Counting the vibrational levels of ⁶³Cu⁺–¹³²Xe

Let ρ = r/(2.6 Å) > 0 be the scaled separation in ⁶³Cu⁺–¹³²Xe, and u = 1/ρ. Without rotation, in cm⁻¹,

H = −B d²/dρ² + V, B = 0.05854, V = −5310u⁴ + 9340u⁶ − 91290u⁸ + 151690u¹⁰ − 91200u¹² + 19230u¹⁴.

B belongs to the reduced mass 42.6 daltons. V was fitted to counterpoise-corrected CCSD(T) energies in a diffuse triple-zeta basis from 2.1 to 7.8 Å (rms error 0.5% of the depth), so its coefficients are not the true long-range constants. The rounded numbers define H, whose continuum starts at 0.

Bound the number N of negative eigenvalues, and the scattering length of this model. All claims are about this model, not about experiment.

Bounds on the scattering length, and figures marked "at least" or "at most", are rounded outwards (lower ones down, upper ones up).

The substitution ψ(ρ) = ρφ(u) turns ⟨H⟩/B into ∫(φ′² + qφ²)du, where bound states have φ(0) = 0, and

q = V/(Bu⁴) ≈ −90710 + 159500u² − 1559000u⁴ + 2591000u⁶ − 1558000u⁸ + 328500u¹⁰.

The long tail is now a finite well, since q ≥ 0 beyond u ≈ 1.23598. Bargmann's bound is the integral of u|q| over that well, about 69284.84 − 93086.55 + 926613.02 − 1764086.16 + 1296206.08 − 347939.42 = 86991.81, so N ≤ 86991.

The curve Au⁶ − Cu⁴ is solvable at zero energy, by u·exp(−√(A/B)u²/2) times Laguerre polynomials, and gains a level each time C/√(AB) passes 3, 7, 11, …. It lies under V for A = 10000 and C = 17760, as 12450 − 660u² − 91290u⁴ + 151690u⁶ − 91200u⁸ + 19230u¹⁰ ≥ 0. Then C/√(AB) = 734.03, so N ≤ 183.

By Sturm's oscillation theorem, N is the number of nodes of the solution of φ″ = qφ that decays into the repulsive wall; it need not vanish at u = 0. Enclose q between staircases and integrate from a point beyond which q ≥ 0. The higher staircase, started with φ = 0, raises H and can only lose nodes. The lower one, started with φ′ = 0, can only gain them. On 8 steps of 0.16, with the phase 0.16√(−q) of each step in units of π:

u | q at most | phase | nodes so far | q at least | phase | nodes so far
1.28 to 1.12 | 34000 | – | 0 | −67000 | 13.18 | 13
1.12 to 0.96 | −66000 | 13.08 | 13 | −146000 | 19.46 | 33
0.96 to 0.8 | −145000 | 19.39 | 32 | −175000 | 21.31 | 54
0.8 to 0.64 | −148000 | 19.59 | 52 | −175000 | 21.31 | 75
0.64 to 0.48 | −109000 | 16.81 | 69 | −149000 | 19.66 | 95
0.48 to 0.32 | −88000 | 15.11 | 84 | −110000 | 16.89 | 112
0.32 to 0.16 | −86000 | 14.94 | 99 | −89000 | 15.19 | 127
0.16 to 0 | −87000 | 15.02 | 114 | −91000 | 15.36 | 142

These staircases give 114 ≤ N ≤ 142. Once the two counts agree, no level crosses zero between the staircases, and the scattering length −2.6φ′(0)/φ(0) Å lies between theirs. Starting from u = 1.3:

steps | N | scattering length (Å) | time
16 | 122 to 136 | no bound | 60 ms
64 | 127 to 130 | no bound | 200 ms
256 | 128 to 129 | no bound | 30 ms
1024 | 128 to 129 | no bound | 100 ms
4096 | 129 | [3660, 28320] | 400 ms
16384 | 129 | [5506, 8035] | 1.7 s
65536 | 129 | [6248, 6855] | 6.8 s

So ⁶³Cu⁺–¹³²Xe has exactly 129 vibrational levels in this model. Bargmann's integral is 674 times that, and the solvable curve has 54 too many. The semiclassical count, the integer part of ∫√(−q)du/π + 1/4 = 129.039, is right. Gribakin and Flambaum's estimate of the length is −783.059 tan 128.5385620π = 6432 Å, which is not excluded. Some other isotopes, with 65536 steps:

pair | B | semiclassical | N | scattering length (Å)
⁶³Cu⁺–¹²⁹Xe | 0.05897 | 128.57 | 128 | [−172.5, −163.6]
⁶³Cu⁺–¹³¹Xe | 0.05868 | 128.88 | 128 | [−2089, −2021]
⁶⁵Cu⁺–¹²⁹Xe | 0.05775 | 129.92 | 129 | [−2978, −2850]
⁶⁵Cu⁺–¹³¹Xe | 0.05746 | 130.24 | 130 | [818, 837]

Gaps and ratios use the printed bounds unless stated. Intermediate decimals and uncertified values are each rounded from full precision.